Confining the equilibrium size of ¹A₁′ in two electrons on six charges 1/4 (centred pentagon)

Two electrons move in the continuum around fixed point charges: X(2), X(3), X(4), X(5) and X(6) go round a regular pentagon, at a distance R from X(1) at its centre. In atomic units Ĥ = h₁ + h₂ + 1/r₁₂ + C/R, with h = −∇²/2 − (1/4)/r_X(1) − (1/4)/r_X(2) − (1/4)/r_X(3) − (1/4)/r_X(4) − (1/4)/r_X(5) − (1/4)/r_X(6). Here C/R is the centres' exact repulsion, so C is 5·(1/16)/1 + 5·(1/16)/1.176 + 5·(1/16)/1.902 ≈ 0.743. The point group is D5h, with X(1) at (0, 0, 0)R and X(2) at (1.00, 0, 0)R and the others placed by symmetry. E(R) is the lowest level in ¹A₁′ (totally symmetric). Where is its minimum, with the shape held fixed?

Bounds are rounded outwards (lower ones down, upper ones up), C is rounded down in the bound for small R, and each chord's constant term comes from its rounded slope. Gaps and the percentage come from the printed numbers, and the gaps are rounded up.

At each size, h is replaced by certified lower bounds on its levels, and 1/r₁₂ by the smaller (Q r₁₂ Q)⁻¹ on a set Q of orbital pairs. That is Bazley's lower bound on E, and it also gives a ρ below the next level. A normalized ψ of K correlated Gaussians gives the upper bound λ, with residual r = (Ĥ − λ)ψ. For a shift c that makes Ĥ + c positive, (Ĥ − E)(Ĥ − ρ)/(Ĥ + c) ≥ 0. This weighted form of Temple's inequality puts E within the gap μ(ρ + c)/(ρ − λ) of λ, for a certified μ ≥ ⟨r|(Ĥ + c)⁻¹|r⟩, rounded up far enough to cover the rounding of λ. An uncertified scan with a small basis locates the well and guides the choice of sizes. At R = 1.95, where ρ = −0.174 and c = 1.02:

K | λ | weighted gap
8 | −0.2827 | 0.00154·0.846/0.1087 ≤ 0.0120
16 | −0.28324 | 0.000170·0.846/0.10924 ≤ 0.00132
32 | −0.283302 | 2.35×10⁻⁵·0.846/0.109302 ≤ 0.000182
64 | −0.2833099 | 2.17×10⁻⁶·0.846/0.1093099 ≤ 0.0000168
128 | −0.28331068 | 2.09×10⁻⁷·0.846/0.10931068 ≤ 0.00000162

The well's lowest upper bound is U = −0.28331068, at R = 1.95. Other sizes, each with its own c, can do with fewer Gaussians where they lie well above that:

R | Bazley | ρ | K | λ | weighted gap | best lower bound L | seconds
0.6 | 0.1040 | 0.323 | 8 | 0.1181 | 0.00198·1.976/0.2049 ≤ 0.0191 | 0.1040 | 27
1.35 | −0.2681 | −0.118 | 16 | −0.25868 | 0.000172·1.242/0.14068 ≤ 0.00152 | −0.26020 | 29
1.8 | −0.2884 | −0.166 | 64 | −0.2823253 | 2.12×10⁻⁶·1.052/0.1163253 ≤ 0.0000192 | −0.2823445 | 44
1.918 | −0.2887 | −0.172 | 128 | −0.28326879 | 2.21×10⁻⁷·0.861/0.11126879 ≤ 0.00000172 | −0.28327051 | 160
1.942 | −0.2886 | −0.174 | 128 | −0.28330778 | 2.16×10⁻⁷·0.844/0.10930778 ≤ 0.00000167 | −0.28330945 | 120
1.95 | −0.2886 | −0.174 | 128 | −0.28331068 | 2.09×10⁻⁷·0.846/0.10931068 ≤ 0.00000162 | −0.28331230 | 160
1.96 | −0.2885 | −0.175 | 128 | −0.28330744 | 2.20×10⁻⁷·0.847/0.10830744 ≤ 0.00000173 | −0.28330917 | 140
1.985 | −0.2882 | −0.175 | 128 | −0.28326719 | 2.29×10⁻⁷·0.831/0.10826719 ≤ 0.00000176 | −0.28326895 | 130
2.1 | −0.2870 | −0.180 | 64 | −0.2825571 | 2.02×10⁻⁶·0.807/0.1025571 ≤ 0.0000159 | −0.2825730 | 47
2.7 | −0.2736 | −0.186 | 32 | −0.270789 | 2.23×10⁻⁵·0.659/0.084789 ≤ 0.000174 | −0.270963 | 24
5.5 | −0.2024 | −0.168 | 8 | −0.20137 | 0.000892·0.347/0.03337 ≤ 0.00928 | −0.2024 | 16
12 | −0.1282 | −0.126 | 8 | −0.12744 | 0.000698·0.251/0.00144 ≤ 0.12167 | −0.1282 | 14

Scaling lengths by R turns R²Ĥ into a kinetic energy plus R times a fixed potential, so R²E is concave and lies above its chords. Between sizes a and b, R²(E − U) is therefore at least its own chord less |U|(R − a)(b − R). Give each size with L > U the reach w = R√((L − U)/|U|), rounded down. By Cauchy–Schwarz, E stays above U between two sizes whose reaches add up to more than the step between them:

R | L − U | w | w + next w, against the step
0.6 | 0.38731068 | 0.701 | 1.086 > 0.75
1.35 | 0.02311068 | 0.385 | 0.49 > 0.45
1.8 | 0.00096618 | 0.105 | 0.1278 > 0.118
1.918 | 0.00004017 | 0.0228 | 0.02684 > 0.024
1.942 | 0.00000123 | 0.00404 | —
1.95 | −0.00000162 | no reach | —
1.96 | 0.00000151 | 0.00452 | 0.02852 > 0.025
1.985 | 0.00004173 | 0.024 | 0.131 > 0.115
2.1 | 0.00073768 | 0.107 | 0.67 > 0.6
2.7 | 0.01234768 | 0.563 | 3.493 > 2.8
5.5 | 0.08091068 | 2.93 | 11.8 > 6.5
12 | 0.15511068 | 8.87 | —

For small R, uniting the centres and dropping the electrons' repulsion (1s², charge 3/2) gives E ≥ −2.25 + 0.7426/R, which is at least 0.22 up to R = 0.3. Its reach there is 0.399, and 1.1 > 0.3 joins it to R = 0.6. For large R, the lowest level of h is above −0.1368 at R = 12 and never falls on stretching (Lieb and Simon), so from there on E ≥ −0.2736 > U. Over all R, then, E is lowest between R = 1.942 and 1.96 (±0.46%). The chords there, rounded down to R²E ≥ 1.07549528 − 1.10399503R and 1.08047490 − 1.10654868R, keep E above −0.2833126 and −0.2833130, so that minimum is in [−0.2833130, −0.28331068]. Bazley's bounds alone first exceed U at R = 1.35 and 2.7, going outwards.